Cutting a C₂₂H₁₆ hydrocarbon with four hexagons into fragments: lower bounds in the extended Hubbard model

The molecule is C₂₂H₁₆, with the SMILES C=CC1=CC=C2C=CC=C3C(=CC4=CC=CC=C4)C=CC1=C23. Its 22 carbons, numbered in that order, have one π orbital each, and the 25 bonds are 1–2–…–18, 19–20–21–22, 3–21, 6–22, 10–22, 11–19 and 13–18. The Hamiltonian is H = −t Σ hᵢⱼ + U Σ nᵢ↑nᵢ↓ + V Σ (nᵢ − 1)(nⱼ − 1), where hᵢⱼ = Σσ (c†ᵢσ cⱼσ + h.c.) hops along a bond. Here t = 1, U = 12 and V = 1 on the bonds, so energies are in units of t.

We bound E₀, the lowest energy of this finite lattice model with 22 π electrons, using interacting pieces of at most six atoms.

Bounds are rounded outwards (lower ones down, upper ones up, after a tiny safety margin that can shift even round values). Gaps and percentages come from the printed numbers.

From above, the best determinant found, which breaks spin symmetry with |n↑ − n↓| up to 0.98, gives −4.489 and a matrix-product state of bond dimension 300 gives E₀ ≤ −5.886, with a hopping energy of −11.4. For a lower bound, put xᵢ = nᵢ − 1 and qᵢ = xᵢ²/2. Since Σxᵢ = 0, the on-site terms equal 12Σqᵢ. If H is cut into pieces, E₀ is at least the sum of their lowest eigenvalues, each taken over all electron numbers N and spins S (Anderson's bound).

Start with the bonds. Each term is shared equally among those of the 25 pieces that contain it. Like pieces share a row.

piece | how many | N, S | energy ≥
−h₁₂ + 12q₁ + 6q₂ + x₁x₂ | 1 | 2, 0 | −0.4722
−h₂₃ + 6q₂ + 4q₃ + x₂x₃ | 11 | 2, 0 | −0.8285
−h₃,₂₁ + 4(q₃ + q₂₁) + x₃x₂₁ | 5 | 2, 0 | −1.0001
−h₄₅ + 6(q₄ + q₅) + x₄x₅ | 8 | 2, 0 | −0.7016

So E₀ ≥ −0.4722 − 11×0.8285 − 5×1.0001 − 8×0.7016 = −20.1990. The pieces' ground states disagree: ⟨q₂⟩ is 0.026 in {1, 2} but 0.073 in {2, 3} (the symmetry-averaged trial state has 0.021). Moving a little of a term to the piece where it contributes the higher energy raises the sum.

The next table tunes the shares, then adds a free-electron piece that spans the whole graph (its minimum is −Σ|one-electron levels|), and then lets overlapping pieces trade terms Sᵢ·Sⱼ, xᵢxⱼ and longer hops that cancel in the sum. A piece that lies inside a larger one is dropped. A linking piece is a bond that those rings miss, with its neighbours if that makes at most six.

pieces | how many | atoms in each | equal | tuned | free piece | trades | gap/hopping energy | seconds
bonds | 25 | 2 | −20.20 | −19.74 | −18.70 | −18.70 | 112% | 7.0
stars (an atom and its neighbours) | 21 | 3–4 | −10.43 | −7.37 | −7.37 | −7.28 | 12% | 18
connected triples | 35 | 3 | −11.71 | −8.92 | −8.92 | −8.89 | 26% | 25
hexagons with linking pieces | 7 | 5–6 | −7.97 | −7.12 | −7.12 | −7.01 | 9.9% | 49
connected sets of four | 57 | 4 | −11.06 | −7.05 | −7.05 | −6.80 | 8.0% | 210
bonds with all their neighbours | 24 | 4–6 | −9.71 | −6.67 | −6.67 | −6.49 | 5.3% | 120

For the bonds with all their neighbours, the three steps remove 79%, 0% and 5% of the equal shares' gap. The connected sets of four end above the hexagons with linking pieces, although the latter have up to six atoms.

Here is a whole certificate on the hexagons with linking pieces, with the shares from the column “tuned” rounded. A piece's slack is its mean in the trial state less its bound.

piece | copies | N, S | energy ≥ | slack
−(h₁₂ + h₂₃) − 0.4(h₃₄ + h₃,₂₁) + 12(q₁ + q₂) + 12.3q₃ + q₄ + 0.1q₂₁ + x₁x₂ + x₂x₃ + 2.5x₃x₄ + 2.7x₃x₂₁ | 1 | 4, 0 or 6, 0 | −0.773 | 0.082
−0.6(h₃₄ + h₃,₂₁) − (h₄₅ + h₅₆) − 0.4(h₆,₂₂ + h₂₁,₂₂) − 0.3q₃ + 11q₄ + 12q₅ + 6q₆ + 6.1q₂₁ + 4q₂₂ − 1.5x₃x₄ − 1.7x₃x₂₁ + x₄x₅ + x₅x₆ + 1.1x₆x₂₂ + 1.4x₂₁x₂₂ | 1 | 6, 0 | −1.224 | 0.308
−(h₆₇ + h₇₈ + h₈₉ + h₉,₁₀) − 0.6(h₆,₂₂ + h₁₀,₂₂) + 6(q₆ + q₁₀) + 12(q₇ + q₈ + q₉) + 3.2q₂₂ + x₆x₇ + x₇x₈ + x₈x₉ + x₉x₁₀ − 0.1x₆x₂₂ − 0.7x₁₀x₂₂ | 1 | 6, 0 | −1.590 | 0.307
−0.6h₁₀,₁₁ − 0.8h₁₁,₁₂ − 0.5h₁₁,₁₉ − 0.2h₁₂,₁₃ + 0.7q₁₀ + 12.4q₁₁ + 6.2q₁₂ − 0.1q₁₃ + 0.8q₁₉ + 1.9x₁₀x₁₁ + 0.3x₁₁x₁₂ + 1.5x₁₁x₁₉ + 0.9x₁₂x₁₃ | 1 | 4, 1 or 6, 1 | −0.609 | 0.135
−0.4(h₁₀,₁₁ + h₁₀,₂₂) − 0.5h₁₁,₁₉ − (h₁₉,₂₀ + h₂₀,₂₁) − 0.6h₂₁,₂₂ + 5.3q₁₀ − 0.3q₁₁ + 11.2q₁₉ + 12q₂₀ + 5.8q₂₁ + 4.8q₂₂ − 0.9x₁₀x₁₁ + 1.7x₁₀x₂₂ − 0.5x₁₁x₁₉ + x₁₉x₂₀ + x₂₀x₂₁ − 0.4x₂₁x₂₂ | 1 | 5, 1/2 or 7, 1/2 | −1.177 | 0.343
−0.2h₁₁,₁₂ − 0.8h₁₂,₁₃ − 0.5(h₁₃,₁₄ + h₁₃,₁₈) − 0.1q₁₁ + 5.8q₁₂ + 12.4q₁₃ + 0.7(q₁₄ + q₁₈) + 0.7x₁₁x₁₂ + 0.1x₁₂x₁₃ + 1.4(x₁₃x₁₄ + x₁₃x₁₈) | 1 | 4, 1 or 6, 1 | −0.531 | 0.091
−0.5(h₁₃,₁₄ + h₁₃,₁₈) − (h₁₄,₁₅ + h₁₅,₁₆ + h₁₆,₁₇ + h₁₇,₁₈) − 0.3q₁₃ + 11.3(q₁₄ + q₁₈) + 12(q₁₅ + q₁₆ + q₁₇) − 0.4(x₁₃x₁₄ + x₁₃x₁₈) + x₁₄x₁₅ + x₁₅x₁₆ + x₁₆x₁₇ + x₁₇x₁₈ | 1 | 5, 1/2 or 7, 1/2 | −1.287 | 0.040

So E₀ ≥ −0.773 − 1.224 − 1.590 − 0.609 − 1.177 − 0.531 − 1.287 = −7.191. The slacks add up to 1.306, which is this certificate's gap up to rounding, and 26% of that lies in the piece on {10, 11, 19, 20, 21, 22}. The best entry in the table of all the cuts gives −6.49 ≤ E₀ ≤ −5.886.